Classical Heisenberg spins on the ABC-stacked triangular lattice, with J₁, J₂, J₃, J₄ and J₆

The infinite ABC-stacked triangular lattice consists of the integer points (x, y, z) with x − y ≡ z mod 3, with metric R² = x² + xy + y² + 4z². Each site has a classical unit vector S in three dimensions, and H = Σ J Sᵢ·Sⱼ, counting each pair once, with couplings labelled by symmetry class.

class | R² | example | pairs per site
1 | 3 | (0,0,0) to (1,1,0) | 3
2 | 5 | (0,0,0) to (1,0,1) | 3
3 | 8 | (0,0,0) to (0,2,1) | 3
4 | 9 | (0,0,0) to (3,0,0) | 3
6 | 12 | (0,0,0) to (2,2,0) | 3

Bound the ground-state energy per site, E₀, for (J₁, J₂, J₃, J₄, J₆) = (5, 1, −1, 1, 1), (3, 3, 2, −1, −1), (−3, 3, 3, −3, 1) and (4, 2, 1, −1, 1).

Decimal bounds are rounded outwards (lower ones down, upper ones up). The field that saturates the spins is rounded up, and gaps come from the printed bounds.

The Luttinger–Tisza method relaxes |S| = 1 on every site to ⟨|S|²⟩ = 1 on average. The energy is then a quadratic form in Fourier modes, so E₀ ≥ min λ(k), where λ is Λ = ½ Σ J e^(ik·r), summed over the separations r. Here k·r = ux + vy + wz.
Λ = J₁(cos(2u−v) + cos(u+v) + cos(u−2v)) + J₂(cos(u+w) + cos(u−v−w) + cos(v−w)) + J₃(cos(2u−w) + cos(2u−2v+w) + cos(2v+w)) + J₄(cos 3u + cos(3u−3v) + cos 3v) + J₆(cos(4u−2v) + cos(2u+2v) + cos(2u−4v))

Symmetric points of the zone give:
k₁ = (0°, 0°, 0°): 3J₁ + 3J₂ + 3J₃ + 3J₄ + 3J₆
k₂ = (0°, 0°, 180°): 3J₁ − 3J₂ − 3J₃ + 3J₄ + 3J₆
k₃ = (−60°, 60°, 60°): J₂ + 3J₆ − J₁ − 3J₃ − J₄
k₄ = (60°, −60°, 120°): 3J₃ + 3J₆ − J₁ − J₂ − J₄

For (5, 1, −1, 1, 1), in terms of each class's mean C = ⟨Sᵢ·Sⱼ⟩, the energy per site is E = 15C₁ + 3C₂ − 3C₃ + 3C₄ + 3C₆ ≥ −27. A squared sum of the spins a, b, c, … of a cluster is never negative, and averaging it over the cluster's symmetry images constrains these means. Brackets give the classes of its pairs. Elaborate squares can do better than simple ones, but are listed only where they match the best bound from λ.
On the octahedron a (0,0,0), b (1,1,0), c (−1,2,0), d (1,0,1), e (−1,1,1), f (0,2,1) [ab, ac, bc, de, df, ef in class 1; ad, ae, bd, bf, ce, cf in 2; af, be, cd in 3], ⟨|d + e + f − a − b − c|²⟩ = 6 + 12C₁ − 12C₂ − 6C₃, so L₁ = 1 + 2C₁ − 2C₂ − C₃ ≥ 0.
On the tetrahedron a (2,−1,0), b (0,0,0), c (1,1,0), d (1,0,1) [ab, ac, bc in 1; ad, bd, cd in 2], ⟨|a + b + c + d|²⟩ = 4 + 6C₁ + 6C₂, so L₂ = 2 + 3C₁ + 3C₂ ≥ 0.
On the tetrahedron a (1,−2,0), b (3,0,0), c (−1,2,0), d (1,0,1) [ad, bd, cd in 3; ab, ac, bc in 6], L₃ = ⟨|a + b + c − 2d|²⟩ = 7 − 12C₃ + 6C₆ ≥ 0.
On a (2,−1,0), b (0,0,0), c (3,0,0), d (1,1,0), e (2,2,0) [ab, ac, ad, bd, cd, ce, de in 1; ae, bc in 4; be in 6], L₄ = ⟨|a + b + c + d + e|²⟩ = 5 + 14C₁ + 4C₄ + 2C₆ ≥ 0.
On the sites of L₃, ⟨|a + b + c − d|²⟩ = 4 − 6C₃ + 6C₆, so L₅ = 2 − 3C₃ + 3C₆ ≥ 0. So E + 131/16 = (3/8)L₁ + (5/4)L₂ + (3/16)L₃ + (3/4)L₄ + (1/8)L₅ ≥ 0.
In floating point, λ = 21, 21, 1, −7 at the symmetric points. The least found is −7.3932, at k = (90.8°, −29.2°, 120°). A grid of N steps along each reciprocal period misses at most B(2π/N)²/8, where B sums bounds on Λ's second derivatives in those phases. With B = 62, the grids N = 8, 64, 8192 (refined only where needed, in interval arithmetic) have the least λ = −7.0711, −7.3905, −7.3932, and so prove E₀ ≥ −11.9, −7.466, −7.3933, in 0.4 s.
Coplanar spins at azimuth k·r on the site at r, with k = (90.8°, −29.2°, 120°), all at polar angle 90° (as whenever none is given), have C = (−0.41410, −0.23931, 0.65042, 0.36125, 0.13456) and E ≤ −7.3932. So −7.3933 ≤ E₀ ≤ −7.3932. Relative to the size of the upper bound, the gaps were 265% (bonds), 11% (squares) and 0.0014% (Luttinger–Tisza, all from the grid and rounding). The lower bound used only ⟨|S|²⟩ = 1, so it holds for every mode. The uniform mode has eigenvalue 21, so at magnetization M, E ≥ −7.3933 + 28.3933M², and a field h ≥ 56.79, which adds −hM, saturates the spins.

For (3, 3, 2, −1, −1), E = 9C₁ + 9C₂ + 6C₃ − 3C₄ − 3C₆ ≥ −30.
On the rectangle a (0,0,0), b (1,1,0), c (−1,1,1), d (0,2,1) [ab, cd in 1; ac, bd in 2; ad, bc in 3], ⟨|a + b + c + d|²⟩ = 4 + 4C₁ + 4C₂ + 4C₃, so L₆ = 1 + C₁ + C₂ + C₃ ≥ 0.
On the rectangle a (0,0,0), b (3,0,0), c (−1,2,0), d (2,2,0) [ac, bd in 1; ab, cd in 4; ad, bc in 6], ⟨|a − b + c − d|²⟩ = 4 + 4C₁ − 4C₄ − 4C₆, so L₇ = 1 + C₁ − C₄ − C₆ ≥ 0. So E + 12 = 6L₆ + 3L₇ + 3(1 + C₂) ≥ 0.
Here λ = 18, −12, −8, −2 at the symmetric points. The least found is −12, at k₂.
Collinear spins with k = (0°, 0°, 180°) have C = (1, −1, −1, 1, 1) and E = −12. So E₀ = −12. The gaps were 150% (bonds) and 0 (squares).

For (−3, 3, 3, −3, 1), E = −9C₁ + 9C₂ + 9C₃ − 9C₄ + 3C₆ ≥ −39.
On (0,0,0), (3,0,0), (1,0,1) [ac in 2; bc in 3; ab in 4], ⟨|2a − b + c|²⟩ = 6 + 4C₂ − 2C₃ − 4C₄, so L₈ = 3 + 2C₂ − C₃ − 2C₄ ≥ 0.
On (0,0,0), (2,2,0), (0,2,1) [ac, bc in 3; ab in 6], ⟨|a + b + 2c|²⟩ = 6 + 8C₃ + 2C₆, so L₉ = 3 + 4C₃ + C₆ ≥ 0. So E + 33 = 3L₈ + 3L₉ + 9(1 − C₁) + 3(1 + C₂) + 3(1 − C₄) ≥ 0.
Here λ = 3, −33, 3, 15 at the symmetric points. The least found is −33, at k₂.
Collinear spins with k = (0°, 0°, 180°) have C = (1, −1, −1, 1, 1) and E = −33. So E₀ = −33. The gaps were 18% (bonds) and 0 (squares).

For (4, 2, 1, −1, 1), E = 12C₁ + 6C₂ + 3C₃ − 3C₄ + 3C₆ ≥ −27.
On (2,−1,0), (0,0,0), (1,1,0) [all pairs in class 1], ⟨|a + b + c|²⟩ = 3 + 6C₁, so L₁₀ = 1 + 2C₁ ≥ 0.
On (4,−2,0), (0,0,0), (2,2,0) [all pairs in class 6], ⟨|a + b + c|²⟩ = 3 + 6C₆, so L₁₁ = 1 + 2C₆ ≥ 0.
On the sites of L₁, ⟨|a + b + c + d + e + f|²⟩ = 6 + 12C₁ + 12C₂ + 6C₃, so L₁₂ = 1 + 2C₁ + 2C₂ + C₃ ≥ 0. So E + 21/2 = 3L₁₀ + (3/2)L₁₁ + 3L₁₂ + 3(1 − C₄) ≥ 0.
Here λ = 21, 3, −1, 1 at the symmetric points. A numerical search suggests the line k = (180° + 2q, 0, −q). Along it, with t = cos q, λ = 128t⁸ − 192t⁶ + 16t⁵ + 112t⁴ − 24t³ − 60t² + 9t + 12, which is least at t = 0.8660. The least found is −21/2, at k = (120°, 0°, 30°).
Coplanar spins with k = (120°, 0°, 0°) have C = (−1/2, 0, 0, 1, −1/2) and E = −21/2. So E₀ = −21/2. The gaps were 157% (bonds) and 0 (squares).